Classical spins with compass and Dzyaloshinskii–Moriya terms on the square-octagon lattice, with J₁, K₁, D₁ and J₂

The infinite square-octagon lattice consists of the integer points (x, y) with exactly one coordinate divisible by 3, with metric R² = x² + y². Each site has a classical unit vector S in three dimensions, and each pair of class 1 has the energy J₁ S·S′ + K₁(n·S)(n·S′) + D₁ n·(S×S′) and each pair of class 2 has the energy J₂ S·S′. For the separation (x, y) from S to S′, n is the shortest integer vector along (x, y, 0).

class | R² | example | pairs per site
1 | 1 | (1,0) to (2,0) | 1/2
2 | 2 | (1,0) to (0,1) | 1

Bound the ground-state energy per site, E₀, for (J₁, K₁, D₁, J₂) = (−5, −3, 5, 3), (3, −1, 3, 3), (1, −5, −1, 1) and (−1, 6, 1, −3).

Decimal bounds are rounded outwards (lower ones down, upper ones up). Gaps come from the printed bounds.

The Luttinger–Tisza method relaxes |S| = 1 on every site to ⟨|S|²⟩ = 1 on average. The energy is then a quadratic form in Fourier modes, so E₀ ≥ min λ(k), where λ is the lowest eigenvalue of Λ = ½ Σ M e^(ik·r), summed over the separations r from one sublattice to another, with M the matrix of a bond S·MS′. Here k·r = ux + vy, and the sublattices are those of (0,1), (1,0), (0,2) and (2,0). The nonzero upper entries are
Λ(1x,2x) = Λ(1y,2y) = Λ(1z,2z) = (1/2)J₂ e^(i(u−v))
Λ(1x,3x) = Λ(1z,3z) = (1/2)J₁ e^(iv)
Λ(1x,3z) = −(1/2)D₁ e^(iv)
Λ(1x,4x) = Λ(1y,4y) = Λ(1z,4z) = Λ(2x,3x) = Λ(2y,3y) = Λ(2z,3z) = (1/2)J₂ e^(i(−u−v))
Λ(1y,3y) = (1/2)J₁ e^(iv) + (1/2)K₁ e^(iv)
Λ(1z,3x) = (1/2)D₁ e^(iv)
Λ(2x,4x) = (1/2)J₁ e^(iu) + (1/2)K₁ e^(iu)
Λ(2y,4y) = Λ(2z,4z) = (1/2)J₁ e^(iu)
Λ(2y,4z) = (1/2)D₁ e^(iu)
Λ(2z,4y) = −(1/2)D₁ e^(iu)
Λ(3x,4x) = Λ(3y,4y) = Λ(3z,4z) = (1/2)J₂ e^(i(−u+v))

Symmetric points of the zone, with some exact eigenvalues, are:
k₁ = (0°, 0°): (−J₁ − K₁)/2 (×2), and ten more
k₂ = (60°, 0°): (−J₁ − K₁)/2, (J₁ + K₁)/2, and ten more
k₃ = (60°, 60°): (J₁ + K₁)/2 (×2), and ten more

For (−5, −3, 5, 3), the largest singular value of M is 8 in class 1 and 3 in class 2, so term by term E₀ ≥ −(1/2)·8 − 3 = −7.
In floating point, λ = −6.6202, −5.5147, −4.1926 at the symmetric points. The least found is −6.6424, at k = (11.8°, 0°). A grid of N steps along each reciprocal period misses at most B(2π/N)²/8, where B sums bounds on Λ's second derivatives in those phases. With B = 16/9, the grids N = 8, 64, 8192 (refined only where needed, in interval arithmetic) have the least λ = −6.6377, −6.6423, −6.6424, and so prove E₀ ≥ −6.78, −6.6445, −6.6425, in 0.7 s. The eigenvector there would need |S|² = (1.07, 0.93, 1.07, 0.93) on the sublattices.
Noncoplanar spins, optimized in the 36-site cell with periods (3,0), (0,27) (directions not listed), have energies per site, coupling by coupling, of (−2.2430, −0.7135, −0.7606, −2.9053) and E ≤ −6.6224. So −6.6425 ≤ E₀ ≤ −6.6224. Relative to the size of the upper bound, the gaps were 5.7% (terms) and 0.30% (Luttinger–Tisza).

For (3, −1, 3, 3), the largest singular value of M is √18 in class 1 and 3 in class 2, so term by term E₀ ≥ −(1/2)·√18 − 3 ≥ −5.13.
Here λ = −3, −3.9197, −4.8541 at the symmetric points. The least found is −4.8738, at k = (50.9°, 50.9°). With B = 4/3, the grids N = 8, 64, 8192 have the least λ = −4.8649, −4.87375, −4.87379, and so prove E₀ ≥ −4.968, −4.8754, −4.8738, in 0.6 s. The eigenvector there is elliptical, with axis ratio 0.49 on the first sublattice.
Noncoplanar spins, optimized in the 8-site cell with periods (3,3), (3,−3) (directions not listed), have energies (−1.34124, 0, −0.67162, −2.84124) and E ≤ −4.8541. So −4.8738 ≤ E₀ ≤ −4.8541. The gaps were 5.7% (terms) and 0.41% (Luttinger–Tisza).

For (1, −5, −1, 1), the largest singular value of M is 4 in class 1 and 1 in class 2, so term by term E₀ ≥ −(1/2)·4 − 1 = −3.
Here λ = −2.3660, −2.5170, −2 at the symmetric points. The least found is −2.5170, at k₂. With B = 2/3, the grids N = 8, 64, 8192 each have the least λ = −2.5170, and so prove E₀ ≥ −2.569, −2.5179, −2.5171, in 0.2 s.
Noncoplanar spins, optimized in the 16-site cell with periods (6,0), (0,6) (directions not listed), have energies (0.2902, −1.9610, −0.0348, −0.8114) and E ≤ −2.5170. So −2.5171 ≤ E₀ ≤ −2.5170. The gaps were 19% (terms) and 0.0040% (Luttinger–Tisza, all from the grid and rounding).

For (−1, 6, 1, −3), the largest singular value of M is 5 in class 1 and 3 in class 2, so term by term E₀ ≥ −(1/2)·5 − 3 = −11/2.
Here λ = −3.5616, −4.6789, −4.3721 at the symmetric points. The least found is −4.6789, at k₂. With B = 11/9, the grids N = 8, 64, 8192 each have the least λ = −4.67886, and so prove E₀ ≥ −4.774, −4.6804, −4.6789, in 0.2 s.
Noncoplanar spins, optimized in the 16-site cell with periods (6,0), (0,6) (directions not listed), have energies (0.1560, −1.9585, −0.0331, −2.8432) and E ≤ −4.6788. So −4.6789 ≤ E₀ ≤ −4.6788. The gaps were 18% (terms) and 0.0021% (Luttinger–Tisza, all from the grid and rounding).